Inner projections for two particles in a two-dimensional trap, with dipolar repulsion

Two particles in ℝ² have H = ½(p₁² + p₂² + r₁² + r₂²) + V in oscillator units, with V = 3/r³ at distance r. E is the lowest level with relative angular momentum 0 (as for bosons) and an unexcited centre of mass.

Bounds are rounded outwards (lower ones down, upper ones up). Gaps come from the printed numbers.

Write the state as f(r) times the free exp(−r²/4). On f, H = 2 + K + V, and means ⟨…⟩ have the weight r exp(−r²/2). Here Krᵏ = k rᵏ − k² rᵏ⁻², so Kr = −1/r + r and Kr² = −4 + 2r². Its levels are 0, 2, 4, … ⟨Krᵏ⟩ = 0 and ⟨r⟩ = μ = √(π/2) ≈ 1.253314 give ⟨r⁻¹⟩ = μ, ⟨r²⟩ = 2, ⟨r³⟩ = 3μ, ⟨r⁴⟩ = 8, ⟨r⁵⟩ = 15μ, ⟨r⁶⟩ = 48 and ⟨r⁷⟩ = 105μ.

Schwarz's inequality gives V ≥ |g⟩⟨g|/⟨g²/V⟩ for any g. Choosing g = (K − ε)f makes this weaker repulsion solvable: it lifts as many of K's levels above ε as the quadratic form G = ⟨fg⟩ + ⟨g²/V⟩ has negative directions. Try f = 1, with Kf = 0 and 1/V = r³/3:
⟨r³f²⟩ = ⟨r³⟩ = 3μ.
So G ≈ 1.2533ε² − ε, negative from 0 to 0.798. Hence E − 2 ≥ 0.797.

At ε = 1.407, one level must be lifted:
f = 1 − 3.1r − 1.1r²
g = 3.1/r + 2.993 + 1.2617r − 0.6523r²
⟨fg⟩ ≈ ⟨3.1/r − 6.617 − 11.4266r − 7.85587r² + 0.63426r³ + 0.71753r⁴⟩ ≈ −24.640
⟨g²/V⟩ ≈ ⟨3.20333r + 6.18553r² + 5.59353r³ + 1.16943r⁴ − 0.770927r⁵ − 0.548671r⁶ + 0.141832r⁷⟩ ≈ 24.608.
G ≈ −0.032 < 0, so E − 2 ≥ 1.407. Bazley's projection on 1, 2, 4, 8 and 16 of K's eigenfunctions gives 0.797, 1.292, 1.433, 1.4468 and 1.4471.

Building f from the first n of 1, r, r², …, with Rayleigh–Ritz in r, r², r³, …, encloses E − 2. Gaps are relative to V's shift of this level, about 1.45.
n | lower | upper | gap | time
2 | 1.28 | 1.47 | 13% | 10 ms
3 | 1.407 | 1.452 | 3.1% | 10 ms
4 | 1.438 | 1.451 | 0.90% | 10 ms
6 | 1.4478 | 1.4495 | 0.12% | 20 ms
8 | 1.44806 | 1.44849 | 0.030% | 30 ms
12 | 1.448221 | 1.448274 | 0.0037% | 60 ms
16 | 1.4482652 | 1.4482710 | 0.00040% | 0.11 s
24 | 1.44826675 | 1.44826705 | 2.1×10⁻⁵% | 0.23 s
So 3.44826675 ≤ E ≤ 3.44826705.